Testing a local energy checked on a grid for a quadratic-plus-quartic potential in three dimensions

(a) A particle in three dimensions has H = −∇² + V with V = 2r⁴ + r²/4 (ħ²/2m = 1). E₀ is its lowest energy. The ground state has no node, so work among radial states. Here ∇²ψ = ψ″ + 2ψ′/r, with weight r². Let C be the least value of Hξ/ξ at r = 1/2, 1, 3/2 and 2, where ξ > 0 has −ξ′/ξ = r²/2 + 3r/2. Prove or refute the claim E₀ ≥ C.
(b) A particle in three dimensions has H = −∇² + V with V = 2r⁴ + r²/4 (ħ²/2m = 1). E₀ is its lowest energy with angular momentum ℓ = 3. Writing ψ = r³Yf(r), with Y a spherical harmonic, makes f a radial function in 9 dimensions, with ∇²f = f″ + 8f′/r and weight r⁸. Let C be the least value of Hξ/ξ at r = 1/2, 1, 3/2 and 2, where ξ > 0 stands for f and has −ξ′/ξ = r² + 2. Prove or refute the claim E₀ ≥ C.

Bounds are rounded outwards (lower ones down, upper ones up), and in the proof C is rounded towards E₀. Gaps and percentages come from the rounded numbers as printed.

(a) The local energy is 2r⁴ + r²/4 + (2r + 9/2) − (r⁴/4 + 3r³/2 + 9r²/4) = 7r⁴/4 − 3r³/2 − 2r² + 2r + 9/2, with the values
  r = 1/2: 7/64 − 3/16 − 1/2 + 1 + 9/2 = 315/64
  r = 1: 7/4 − 3/2 − 2 + 2 + 9/2 = 19/4
  r = 3/2: 567/64 − 81/16 − 9/2 + 3 + 9/2 = 435/64
  r = 2: 28 − 12 − 8 + 4 + 9/2 = 33/2
so C = 19/4 = 4.75. But as r → 0 it tends to 9/2, which is lower, so Barta's inequality with ξ does not give C.

For real W(r), integrating ‖ψ′ + Wψ‖² by parts gives H = A†A + U, with A = d/dr + W and U = V + div W − W², where div W = W′ + 2W/r (it is enough to treat ψ that vanish near r = 0). As A†A ≥ 0, E₀ ≥ inf U, and a number lies under U if the difference can be written with no negative term. With W = kr² + br + a, U = (2 − k²)r⁴ − 2bkr³ + (−2ak − b² + 1/4)r² + (4k − 2ab)r + 3b − a² + 2a/r, and inf U is largest near a = 0.177, b = 0.975 and k = 0.951. For W = 11r²/12 + r + 1/6,
  div W = 11r/3 + 3 + 1/(3r) and W² = 121r⁴/144 + 11r³/6 + 47r²/36 + r/3 + 1/36
  U = 167r⁴/144 − 11r³/6 − 19r²/18 + 10r/3 + 107/36 + 1/(3r)
  r(U − 73/15) = 167r⁵/144 − 11r⁴/6 − 19r³/18 + 10r²/3 − 341r/180 + 1/3 = (r − 2/5)²[(r − 6/5)²(167r/144 + 509/1570) + (10976/7065)(r − 103/112)²] + (1/8)(r − 233/375)² + 19/125000 ≥ 0
so E₀ ≥ 73/15 > 4.866. That exceeds C, so the claim is true here.

Upper bound. The mean energy of any trial state is at least E₀. The state ψ = e^(−ar²/2) has ⟨rⁿ⁺²⟩/⟨rⁿ⟩ = (n + 3)/(2a), and kinetic energy 3a/2. So ⟨H⟩ = 3a/2 + 15/(2a²) + 3/(8a), which has a minimum near a = 2.19, and a = 7/3 gives E₀ ≤ 7/2 + 135/98 + 9/56 = 1975/392 < 5.039.

A more flexible state does better. Take ψ = (1 + 3r²/4)φ with φ = e^(−3r²/2), so that ψ′/φ = −9r³/4 − 3r/2. Averaging over the normalized φ², ⟨rⁿ⁺²⟩/⟨rⁿ⟩ = (n + 3)/6, so ⟨r²⟩ = 1/2, ⟨r⁴⟩ = 5/12, ⟨r⁶⟩ = 35/72 and ⟨r⁸⟩ = 35/48. Then
  norm = ⟨9r⁴/16 + 3r²/2 + 1⟩ = 15/64 + 3/4 + 1 = 127/64
  kinetic = ⟨81r⁶/16 + 27r⁴/4 + 9r²/4⟩ = 315/128 + 45/16 + 9/8 = 819/128
  potential = ⟨9r⁸/8 + 201r⁶/64 + 19r⁴/8 + r²/4⟩ = 105/128 + 2345/1536 + 95/96 + 1/8 = 5317/1536
and E₀ ≤ (819/128 + 5317/1536)/(127/64) = 15145/3048 < 4.969.

So 4.866 ≤ E₀ ≤ 4.969, a gap of 2.1% of the zero-point energy. Numerically (uncertified) E₀ ≈ 4.9644. On the same scale the lower bound misses it by 2.0%, and the upper bounds 5.039 and 4.969 by 1.5% and 0.093%. C = 4.75 lies below the numerical E₀ by 4.3% of that scale.

(b) The local energy is 2r⁴ + r²/4 + (10r + 16/r) − (r⁴ + 4r² + 4) = r⁴ − 15r²/4 + 10r − 4 + 16/r, with the values
  r = 1/2: 1/16 − 15/16 + 5 − 4 + 32 = 257/8
  r = 1: 1 − 15/4 + 10 − 4 + 16 = 77/4
  r = 3/2: 81/16 − 135/16 + 15 − 4 + 32/3 = 439/24
  r = 2: 16 − 15 + 20 − 4 + 8 = 25
so C = 439/24 < 18.30. But at r = 4/3 it is 256/81 − 20/3 + 40/3 − 4 + 12 = 1444/81, which is lower, so Barta's inequality with ξ does not give C.

For real W(r), integrating ‖f′ + Wf‖² by parts gives H = A†A + U, with A = d/dr + W and U = V + div W − W², where div W = W′ + 8W/r (it is enough to treat f that vanish near r = 0). With W = br² + a, U = (2 − b²)r⁴ + (1/4 − 2ab)r² + 10br − a² + 8a/r, and inf U is largest near a = 1.22 and b = 1.40. For W = 11r²/8 + 21/16,
  div W = 55r/4 + 21/(2r) and W² = 121r⁴/64 + 231r²/64 + 441/256
  U = 7r⁴/64 − 215r²/64 + 55r/4 − 441/256 + 21/(2r)
  r(U − 94/5) = 7r⁵/64 − 215r³/64 + 55r²/4 − 26269r/1280 + 21/2 = (r − 3/2)²[(r − 2)²(7r/64 + 49/64) + r/256 + 11/128] + 2(r − 13/10)² + 103r/5120 + 461/12800 ≥ 0
so E₀ ≥ 94/5 = 18.8. That exceeds C, so the claim is true here.

Upper bound. The state f = e^(−ar²/2) has ⟨rⁿ⁺²⟩/⟨rⁿ⟩ = (n + 9)/(2a), and kinetic energy 9a/2. So ⟨H⟩ = 9a/2 + 99/(2a²) + 9/(8a), which has a minimum near a = 2.83, and a = 11/4 gives E₀ ≤ 99/8 + 72/11 + 9/22 = 1701/88 < 19.33.

A more flexible state does better. Take f = (1 + r²)φ with φ = e^(−7r²/4), so that f′/φ = −7r³/2 − 3r/2. Averaging over the normalized φ², ⟨rⁿ⁺²⟩/⟨rⁿ⟩ = (n + 9)/7, so ⟨r²⟩ = 9/7, ⟨r⁴⟩ = 99/49, ⟨r⁶⟩ = 1287/343 and ⟨r⁸⟩ = 19305/2401. Then
  norm = ⟨r⁴ + 2r² + 1⟩ = 99/49 + 18/7 + 1 = 274/49
  kinetic = ⟨49r⁶/4 + 21r⁴/2 + 9r²/4⟩ = 1287/28 + 297/14 + 81/28 = 981/14
  potential = ⟨2r⁸ + 17r⁶/4 + 5r⁴/2 + r²/4⟩ = 38610/2401 + 21879/1372 + 495/98 + 9/28 = 179595/4802
and E₀ ≤ (981/14 + 179595/4802)/(274/49) < 19.22.

So 18.80 ≤ E₀ ≤ 19.22, a gap of 2.2% of the height above the bottom of the well. Numerically (uncertified) E₀ ≈ 19.207. On the same scale the lower bound misses it by 2.1%, and the upper bounds 19.33 and 19.22 by 0.64% and 0.068%. C ≈ 18.292 lies below the numerical E₀ by 4.8% of that scale.